Contact forces on a line: energy bounds for ABCD with masses 6 : 2 : 1 : 3

Particles on a continuous line, at zero total momentum, have H = Σpᵢ²/2mᵢ − Σgᵢⱼ δ(xᵢ − xⱼ), with ħ = 1, masses m_A = 6, m_B = 2, m_C = 1 and m_D = 3, and couplings g_AB = 3, g_AC = 1, g_AD = 4, g_BC = 1, g_BD = 1 and g_CD = 3. Bound the bottom E of the spectrum of ABCD, and test its stability.

Bounds given as decimals are rounded outwards (lower ones down, upper ones up), and decimal values of ε down. Percentages come from the printed numbers.

Pairs. If the kinetic energy is shared out as Σaᵢⱼpᵢⱼ², with pᵢⱼ conjugate to xᵢ − xⱼ, each attractive pair contributes at least −g²/4a. With μ the reduced mass, the naive a = 1/(6μ) drops the pairs' overall motion, and Hall and Post's a = (mᵢ + mⱼ)/(2μΣm) does not. Their optimized version also mixes spectators' momenta into each pᵢⱼ (particles are numbered alphabetically). Percentages are gaps to the best upper bound, relative to its size.
The attractive pairs AB, AC, AD, BC, BD and CD get a = (1/9, 7/36, 1/12, 1/4, 5/36, 2/9) and E ≥ −81/4 − 9/7 − 48 − 1 − 9/5 − 81/8 ≥ −82.47 (136%), or a = (2/9, 49/144, 3/16, 3/16, 25/144, 2/9) and E ≥ −81/8 − 36/49 − 64/3 − 4/3 − 36/25 − 81/8 ≥ −45.10 (29%). With p₁₂ = (p₁ − p₂)/2 + (13/47)p₃ + (17/47)p₄, p₁₃ = (p₁ − p₃)/2 + (13/32)p₂ + (93/224)p₄, p₁₄ = (p₁ − p₄)/2 + (9/44)p₂ + (3/44)p₃, p₂₃ = (p₂ − p₃)/2 + (65/276)p₁ + (59/276)p₄, p₂₄ = (p₂ − p₄)/2 − (25/112)p₁ − (23/112)p₃ and p₃₄ = (p₃ − p₄)/2 − (9/23)p₁ − (41/115)p₂, the shares can be a = (0.25181, 0.13525, 0.23227, 0.14726, 0.094217, 0.39336), rounded down, and E ≥ −38.08 (9.0%).

Orderings. Cut space into the orderings of the particles, and split each contact's g into shares y and y′ for the two orderings that meet there. In one ordering, give the particles numbers u that step up by y from left to right. Completing the squares |∂ᵢΨ + 2mᵢuᵢΨ|², with Σmu shifted to 0, absorbs those shares and leaves the energy ε = −2[Σmu² − (Σmu)²/Σm], so E ≥ min ε. One choice is y = g/2. Another is Barta's, 2mᵢuᵢ = −∂ᵢ ln ψ for ψ = exp(−Σκᵢⱼ|xᵢ − xⱼ|) with κ = μg, and then ε is ψ's local energy. Mirror images are counted together.
Here κ = 9/2 (AB), 6/7 (AC), 8 (AD), 2/3 (BC), 6/5 (BD) and 9/4 (CD).
ordering | ε for y = g/2 | 2mu from ψ | its ε
ABCD | −1211/24 | −187/14, 79/30, −61/84, 229/20 | −38.72
ABDC | −755/24 | −187/14, 79/30, 139/20, 317/84 | −31.78
ACBD | −59/6 | −187/14, −173/84, 119/30, 229/20 | −42.78
ACDB | −659/24 | −187/14, −173/84, 181/20, 191/30 | −40.78
ADBC | −103/3 | −187/14, 91/20, 151/30, 317/84 | −31.78
ADCB | −1475/24 | −187/14, 91/20, 205/84, 191/30 | −31.43
BACD | −755/24 | −191/30, −61/14, −61/84, 229/20 | −33.83
BADC | −1211/24 | −191/30, −61/14, 139/20, 317/84 | −26.89
BCAD | −635/24 | −191/30, −205/84, −37/14, 229/20 | −35.55
BDAC | −249/8 | −191/30, −181/20, 163/14, 317/84 | −42.21
CABD | −515/24 | −317/84, −163/14, 119/30, 229/20 | −44.21
CBAD | −245/6 | −317/84, −151/30, −37/14, 229/20 | −35.89
Halving is limited by ADCB, where u = (0, 2, 7/2, 4) and E ≥ −2[225/4 − (35/2)²/12] = −1475/24 (76%). Barta's choice is limited by CABD, and gives E ≥ −44.21 (26%).

Best shares. Maximizing min ε, with y + y′ ≥ g at each contact, is a convex problem, whose solution is rounded here. The last column compares its multipliers with the orderings' probabilities in the best one-term trial state, each rounded so that they add up to 1.
ordering | y | ε | probability
ABCD | 1.646, −0.756, 2.003 | −35.08 | 0.032 / 0.030
ABDC | 1.737, 0.593, 0.997 | −35.09 | 0.081 / 0.085
ACBD | 0.165, 1.756, 0.825 | −35.07 | 0.024 / 0.022
ACDB | 0.097, 2.296, 0.175 | −35.08 | 0.041 / 0.037
ADBC | 2.015, 0.407, 0.758 | −35.07 | 0.102 / 0.103
ADCB | 1.903, 0.704, 0.242 | −35.06 | 0.061 / 0.061
BACD | 1.354, 0.069, 2.189 | −35.09 | 0.061 / 0.064
BADC | 1.263, 1.825, 0.811 | −35.07 | 0.161 / 0.179
BCAD | 0.485, 0.931, 2.097 | −35.08 | 0.075 / 0.078
BDAC | 0.235, 2.175, 0.903 | −35.08 | 0.144 / 0.131
CABD | 0.835, 1.781, 0.765 | −35.07 | 0.088 / 0.079
CBAD | 0.515, 1.219, 1.985 | −35.07 | 0.130 / 0.131
So E ≥ −35.09, and with six decimals in y, E ≥ −35.07 (0.34%, 0.1 s).

Upper bounds. The state exp(−Σ c × gap between neighbours) is continuous if each rate c depends only on the two groups that the gap separates, and an ordering then has weight Π1/c, as does its mirror image.
Barta's ψ has c = 187/14 (A|BCD), 191/30 (B|ACD), 317/84 (C|ABD), 229/20 (D|ABC), 1126/105 (AB|CD), 185/12 (AC|BD) and 1233/140 (AD|BC), and the weighted mean of its unrounded ε gives E ≤ −34.77. Rates (14, 6.6, 3.9, 11, 11, 15, 9) give −34.84, and a sum of six such terms gives −34.95 (6.8 s).

Result. The same method bounds the fragments, whose energies are the break-up thresholds. For the whole cluster, −35.07 ≤ E ≤ −34.95. The thresholds obey E(ABD) ≥ −26.60, E(ACD) ≥ −22.16, E(BC) + E(AD) ≥ −16.34 and E(CD) + E(AB) ≥ −10.13, and the rest are no lower than the last, so ABCD is stable by at least 8.3.